Sum-rule bounds on the π polarizability of CH₂CHCHCHCHS

C₅H₆S is the planar all-trans zigzag CH₂–CH–CH–CH–CH–S, numbered 1 to 6 in that order. Its chain bonds lie in the yz plane at ±30° to +y, with the even atoms towards +z, and all its angles are 120°. It has C1–C2 = 1.35, C2–C3 = 1.45, C3–C4 = 1.37, C4–C5 = 1.44, C5–S6 = 1.65 and C–H = 1.09 Å. Ĥ is the Coulomb Hamiltonian of 6 π electrons (46 more are frozen) in 6 orbitals: π₁² π₂² π₃² of Hartree–Fock (RHF) in cc-pVDZ, and the 3 virtual π combinations closest to the STO-3G space. Its rounded integrals define a finite-basis problem, not the continuum one. Energies are in Eh, with totals counted from E(RHF) = −590.321 Eh. The Fock levels are π₁ −0.485 (27% each on C3 and C4), π₂ −0.412, π₃ −0.312 (32% on S6), π₄ 0.100 (28% on C5), π₅ 0.253 (27% on C1) and π₆ 0.373 (31% on C3). Percentages are uncertified weights of orbitals on atoms and, below, of vectors in excitations i → a of the RHF determinant (only the largest are listed).

ψ is the lowest of 175 ¹A′ states (in Cs). An excited state n, at ω above it, has strength s = |⟨n|Y|ψ⟩|², where Y sums the electrons' coordinates. Bound α_yy = 2Σs/ω, and likewise α_zz, in atomic units, from the sums m_k = Σsωᵏ, which are expectation values in ψ, and a sharp floor under ω. Bounds are rounded outwards. Widths are taken from the printed bounds; other table entries, intermediate steps and diagnostics use unrounded values.

Y takes ψ into 174 excited ¹A′ states, as 84% π₃ → π₄ and 4.6% π₂ → π₅. The lowest (25% π₃² → π₄²) has ω ≥ Δ = 0.252. Both ψ and Δ come from an untimed diagonalization, and are then verified. The sums are m₀ = 8.96868, m₁ = 2.74616, m₂ = 0.893301 and m₃ = 0.320473. Putting every ω at Δ gives Unsöld's α_yy ≤ 2m₀/Δ = 17.937/0.252 ≈ 71.2. The mean is a₁ = m₁/m₀ = 0.30619, so by convexity α_yy ≥ 17.937/0.30619 ≈ 58.5. With the variance b₁² = m₂/m₀ − a₁² ≈ 0.005847, the worst case is a 2×2 matrix with elements a₁, b₁ and a* that has one level at Δ. That needs a* = 0.252 + 0.005847/(0.30619 − 0.252) ≈ 0.3599, so α_yy ≤ 17.937/(0.30619 − 0.005847/0.3599) ≈ 61.9. From m₃ the true element is a₂ ≈ 0.5891, and 17.937/(0.30619 − 0.005847/0.5891) ≈ 60.54 is a lower bound again. In general the sums through m_2k fix k Lanczos steps, and α_yy = 2m₀/(a₁ − b₁²/(a₂ − b₂²/…)). As the derivatives of 1/ω alternate in sign, this is too low when cut off after a_k (Gauss), and too high when closed by the a* that puts a pole at Δ (Radau):
k | a_k | b_k | a* | α_yy ≥ | ≤ | width/middle
1 | 0.3062 | 0.07646 | 0.3599 | 58.5 | 61.9 | 5.6%
2 | 0.5891 | 0.2366 | 0.4963 | 60.54 | 61.03 | 0.81%
3 | 0.9469 | 0.3044 | 0.4576 | 60.771 | 60.843 | 0.12%
4 | 1.145 | 0.3861 | 0.4688 | 60.795 | 60.806 | 0.018%

The 4 steps take 0.5 ms. At k = 2, Gauss puts the rounded strengths 8.429 at 0.287 and 0.539 at 0.608, and Radau 4.544 at 0.252, 4.291 at 0.348 and 0.134 at 0.791. The uncertified spectrum's main lines are 7.58 at 0.278 (83% π₃ → π₄), 0.319 at 0.392 (29% π₃ → π₅) and 0.608 at 0.461 (26% π₁ → π₄). Radau's pole at Δ gives 59% of its bound, but the real level only 0.00048% of α_yy. The upper side has 47% of the unrounded slack. The oscillator strengths sum to 2m₁ = 5.49, against 6 active electrons.

Z takes ψ into 174 excited ¹A′ states, as 36% π₁ → π₆, 28% π₂ → π₅ and 20% π₃ → π₄. The lowest (25% π₃² → π₄²) has ω ≥ Δ = 0.252. Here m₀ = 1.832, so α_zz ≤ 3.663/0.252 ≈ 14.6, and then:
k | a_k | b_k | a* | α_zz ≥ | ≤ | width/middle
1 | 0.4869 | 0.1482 | 0.3456 | 7.52 | 8.66 | 14%
2 | 0.4914 | 0.1964 | 0.5165 | 8.28 | 8.44 | 1.9%
3 | 0.8231 | 0.3525 | 0.6572 | 8.373 | 8.405 | 0.38%
4 | 1.160 | 0.4267 | 0.6142 | 8.3886 | 8.3952 | 0.079%

By each table's last row, the difference α_yy − α_zz lies in [52.3998, 52.4174], and its sign is settled at k = 1. At a frequency ν < 0.252, 2/ω becomes 1/(ω − ν) + 1/(ω + ν). At k = 4, the ν² coefficient of α_yy lies in [741.0, 743.2], and α_yy(ν) in:
ν | k = 1 | k = 2 | k = 4
0.076 | [62.4, 67.2] | [65.00, 65.87] | [65.412, 65.441]
0.15 | [77.0, 90.1] | [82.7, 86.5] | [84.12, 84.36]
0.23 | [134, 305] | [166, 260] | [181, 199]

Changing C3–C4 from 1.37 Å, with new orbitals:
C3–C4 | Δ | m₀ | a₁ | b₁ | α_yy at k = 1 | at k = 4
1.20 Å | 0.290 | 8.019 | 0.3353 | 0.0810 | [47.8, 50.1] | [49.6767, 49.6852]
1.50 Å | 0.224 | 9.614 | 0.2898 | 0.0796 | [66.3, 71.3] | [69.332, 69.350]
1.60 Å | 0.206 | 10.07 | 0.2793 | 0.0843 | [72.1, 78.8] | [76.114, 76.147]

So α_yy rises at each step from 1.20 Å to 1.60 Å.